Is there a gap in a qubit chain with the moves 001 ↔ 100 and 011 ↔ 110?

Each site of an infinite chain has the states |0⟩, |1⟩, and H = Σhᵢ, where hᵢ acts on 3 consecutive sites as P₁ + P₂ + 2P₃, with orthogonal projectors on
P₁: 3|001⟩ − 2|100⟩
P₂: 3|011⟩ − |110⟩
P₃: |010⟩
Bound Δ, the infimum of the positive spectrum over all finite defects and domain walls between zero-energy states.

All bounds are rounded outwards (lower ones down, upper ones up). The percentage width comes from the printed bounds, as does the percentage after “at least”, which is rounded down.

The moves conserve the count N(1). Up to period 3, the repeating patterns on which no term acts are 0 and 1.

Upper bounds. H maps a finite defect in such patterns only to other shapes and positions of it, and any positive level among these is at least Δ (z is the Bloch phase per step, tried at ±1). A search of hundreds of defects for low levels gave these examples:
- …000 1 000… only hops, in steps of 2. On it 13H = 39 − 6z − 6z⁻¹. At z = 1 this is 27/13.
- …111 0 111… only hops, in steps of 2. On it 10H = 10 − 3z − 3z⁻¹. At z = 1 this is 2/5.
- …111 000… reaches more than 1000 shapes. Keeping 3, 10, 40, 200, 1000 of them, always adding the narrowest neighbour (widths up to 3, 5, 8, 10, 13), and minimizing ⟨H²⟩/⟨H⟩, which ignores zero modes, gives Δ ≤ 0.406, 0.265, 0.2378, 0.23583, 0.23561.

On 4 sites, h₁+h₂ splits the strings on which it acts into connected classes:
0001 0100: [[9,−6], [−6,30]]/13, characteristic polynomial 13x² − 39x + 18, eigenvalues (39 − 3√65)/26, (39 + 3√65)/26
0010 1000: [[35,−6], [−6,4]]/13, characteristic polynomial 13x² − 39x + 8, eigenvalues (39 − √1105)/26, (39 + √1105)/26
0011 0110 1001 1100: [[207,−39,−60,0], [−39,130,0,−39], [−60,0,130,−60], [0,−39,−60,53]]/130, characteristic polynomial (x − 1)²(16900x² − 33800x + 729), eigenvalues 0.0218, 1 (×2), 1.98
0101 (and 1 more with this spectrum): 2
0111 1101 (and 1 more with this spectrum): [[9,−3], [−3,1]]/10, eigenvalues 0, 1

On 5 sites, h₁+h₂+h₃ has these lowest classes:
00001 00100 10000: [[9,−6,0], [−6,39,−6], [0,−6,4]]/13, characteristic polynomial 169x³ − 676x² + 471x − 72, eigenvalues 0.216, 0.623, 3.16
00011 00110 01001 01100 10010 11000: [[207,−39,−60,0,0,0], [−39,220,0,−39,−60,0], [−60,0,390,−60,0,0], [0,−39,−60,170,0,−39], [0,−60,0,0,390,−60], [0,0,0,−39,−60,53]]/130, eigenvalues 0.218, 1.02, 1.48, 1.80, …
00101 10001 10100: [[35,−6,0], [−6,13,−6], [0,−6,30]]/13, characteristic polynomial 169x³ − 1014x² + 1823x − 870, eigenvalues 0.753, 2.41, 2.84
00111 01101 10011 10110 11001 11100: [[207,−39,−60,0,0,0], [−39,130,0,0,−39,0], [−60,0,247,−39,−60,0], [0,0,−39,130,0,−39], [0,−39,−60,0,143,−60], [0,0,0,−39,−60,53]]/130, characteristic polynomial (10x − 7)(x − 1)(10x − 13)(16900x³ − 67600x² + 64729x − 1458), eigenvalues 0.0231, 7/10, 1, 13/10, …
01011 01110 11010: [[29,−3,0], [−3,10,−3], [0,−3,21]]/10, characteristic polynomial 100x³ − 600x² + 1091x − 564, eigenvalues 0.882, 2.17, 2.95
01111 11011 11110: [[9,−3,0], [−3,10,−3], [0,−3,1]]/10, eigenvalues 0, 7/10, 13/10
10111 11101: [[9,−3], [−3,1]]/10, eigenvalues 0, 1

A short certificate, checked exactly, is M = 0.34{h₁,h₂} + 0.44{h₂,h₃} + 0.18{h₃,h₄} + 0.04{h₄,h₅} + 0.48{h₁,h₃} + 0.4{h₂,h₄} + 0.12{h₃,h₅} + 0.6{h₁,h₄} + 0.4{h₂,h₅} + {h₁,h₅} + ΣᵢΣ_P aᵢ(P) g(P) Pᵢ ≥ 0, where h = Σg(P) P:
projector | g | a₁, a₂, a₃, a₄, a₅ | g − Σa
P₁ | 1 | 0.26, 0.33, 0.17, 0.07, 0.03 | 0.14
P₂ | 1 | 0.2, 0.2, 0.2, 0.1, 0.16 | 0.14
P₃ | 2 | −0.14, 0.65, 0.97, 0.35, 0.03 | 0.14
The anticommutators have total weight 1 at each distance up to 4, as in H², and farther terms commute and have products ≥ 0. So the translates of M add up to at most H² − 0.14H, and Δ ≥ 0.14.

Lower bounds. Let εₘ be the least nonzero level of m consecutive terms with open ends. Terms more than 2 apart commute, so their products are ≥ 0, and ‖h‖ ≤ 2. Squaring the block and adding its translates, as Knabe did, then gives Δ ≥ (mεₘ − 2² × 2)/(m − 2), which no length below makes positive. More flexibly, a semidefinite program makes Σᵢⱼhᵢhⱼ/(m − |i − j|) − γΣhᵢ/m + Y⊗1 − 1⊗Y ≥ 0 on the block, where Y acts on the excited states of m − 1 terms, within each class of strings that they connect. Over all translates Y cancels and only distant products are missing, so H² ≥ γH and Δ ≥ γ.
m | largest matrix | εₘ ≥ | in the class of | unknowns in Y | γ | seconds
3 | 6 | 0.0230 | 00111 | 20 | fails (≈ −0.058) | 0.03
4 | 9 | 0.0236 | 001111 | 69 | 0.211 | 0.06
5 | 18 | 0.0236 | 0011111 | 224 | 0.224 | 0.1
6 | 36 | 0.0236 | 00111111 | 755 | 0.23476 | 0.3
7 | 60 | 0.0236 | 001111111 | 2568 | 0.23509 | 4
8 | 100 | 0.0236 | 0011111111 | – | not run | 0.1
9 | 200 | 0.0236 | 00111111111 | – | not run | 0.2

What mattered at m = 6. Each version of that inequality is limited by a worst block state (uncertified), whose products at distance 0, 1, … add up to about the best γ, in units of its energy. With Y = 0 it has ≈0, <1, 2, 6, 56, 36% of its energy on successive terms, whereas Y forces equal shares.
version | % of its energy in the leading parts of h | products by distance | γ
Y = 0 | P₁: 68, P₂: 32 | 1.000, −1.305, 0.159, 0.015, ≈0, 0.0002 | none
no products beyond distance 2 | P₁: 70, P₃: 27, P₂: 3 | 1.271, −0.866, −0.281 | 0.124
full | P₁: 76, P₃: 23, P₂: 1 | 1.228, −0.853, −0.201, 0.051, 0.008, 0.001 | 0.23476

So 0.23509 ≤ Δ ≤ 0.23561, a width of 0.22% of the upper bound. The level ε₉ ≤ 0.0237, with ≈0, ≈0, ≈0, <1, <1, 2, 6, 55, 37% of its energy on successive terms, lies at least 89% below Δ: the ends put it inside the bulk gap.